The vorticity at which a superconducting disc nucleates in a uniform field

The linearized Ginzburg–Landau operator H = (−i∇ − A)² acts on the continuum disc r < 1, with ∂ψ/∂r = −½ψ at r = 1. The field is B = 4, so A_φ = 2r. Which angular factor e^(imφ) has the lowest level E, and what is E?

Bounds are rounded outwards (lower ones down, upper ones up). Gaps come from the printed numbers.

The enclosed flux is Φ = 2r² quanta, and sector m has the potential (m − Φ)²/r². Since 0 ≤ Φ ≤ 2, any m < 0 or m > 2 has a higher potential everywhere than the nearer of those two, and can't be lowest. Put x = r² and write the radial function as r^|m| f(x). For f > 0 obeying the boundary conditions, a sector's lowest level lies within the range of Hf/f (Barta). When its numerator and denominator are expanded in x^j(1 − x)^(n − j), with n the larger degree, Hf/f is a weighted mean of the ratios of their coefficients. Numerical solutions suggest separating the sectors at 2.9.

m = 0: Hf = −4x f″ − 4f′ + 4x f, with f′(1) = −(1/4)f(1).
  f = 26 − 17x + 8x² − x³, f′ = −17 + 16x − 3x²,
  Hf/f = (68 − 24x − 32x² + 32x³ − 4x⁴)/(26 − 17x + 8x² − x³).
The ratios are 68/26 ≈ 2.62, 248/87 ≈ 2.85, 304/113 ≈ 2.69, 168/68 ≈ 2.47, 40/16 ≈ 2.50, all below 2.9.

m = 1: Hf = −4x f″ − 8f′ − (4 − 4x)f, with f′(1) = −(3/4)f(1).
  f = 55 − 49x + 24x² − 7x³ + x⁴, f′ = −49 + 48x − 21x² + 4x³,
  Hf/f = (172 − 160x + 44x² + 44x³ − 32x⁴ + 4x⁵)/(55 − 49x + 24x² − 7x³ + x⁴).
The ratios are 172/55 ≈ 3.13, 700/226 ≈ 3.10, 1124/378 ≈ 2.97, 936/321 ≈ 2.92, 408/138 ≈ 2.96, 72/24 ≈ 3.00, all above 2.9.

m = 2: Hf = −4x f″ − 12f′ − (8 − 4x)f, with f′(1) = −(5/4)f(1).
  f = 12 − 11x + 3x², f′ = −11 + 6x,
  Hf/f = (36 + 40x − 68x² + 12x³)/(12 − 11x + 3x²).
The ratios are 36/12 ≈ 3.00, 148/25 ≈ 5.92, 120/17 ≈ 7.06, 20/4 ≈ 5.00, all above 2.9.

So the ground state has m = 0. Polynomials fitted to flatten Hf/f about the numerical energies, checked exactly, for it and for m = 1, which lies about 0.356 higher:
degree | E ≥ | E ≤ | m = 1 level ≥ | ≤ | E's gap/splitting | seconds
3 | 2.597 | 2.684 | 2.92 | 3.07 | 0.24 | 0.02
4 | 2.6427 | 2.6478 | 2.995 | 3.007 | 0.014 | 0.03
6 | 2.645447 | 2.645463 | 3.001189 | 3.001219 | 4.5e-5 | 0.02
8 | 2.645455231 | 2.645455253 | 3.001203880 | 3.001203921 | 6.2e-8 | 0.02

The candidate sectors' lowest levels are about 2.645 (m = 0), 3.001 (m = 1) and 5.558 (m = 2). The commutator bound H ≥ B would claim 4, which is false here: it omits a boundary term.

The lowest sector as B is scaled:
factor | m | lower | upper
0.3 | 0 | 1.0503 | 1.0504
0.55 | 0 | 1.4353 | 1.4354
0.85 | 0 | 2.1739 | 2.1740
1 | 0 | 2.6454 | 2.6455
1.1 | 0 | 2.9935 | 2.9936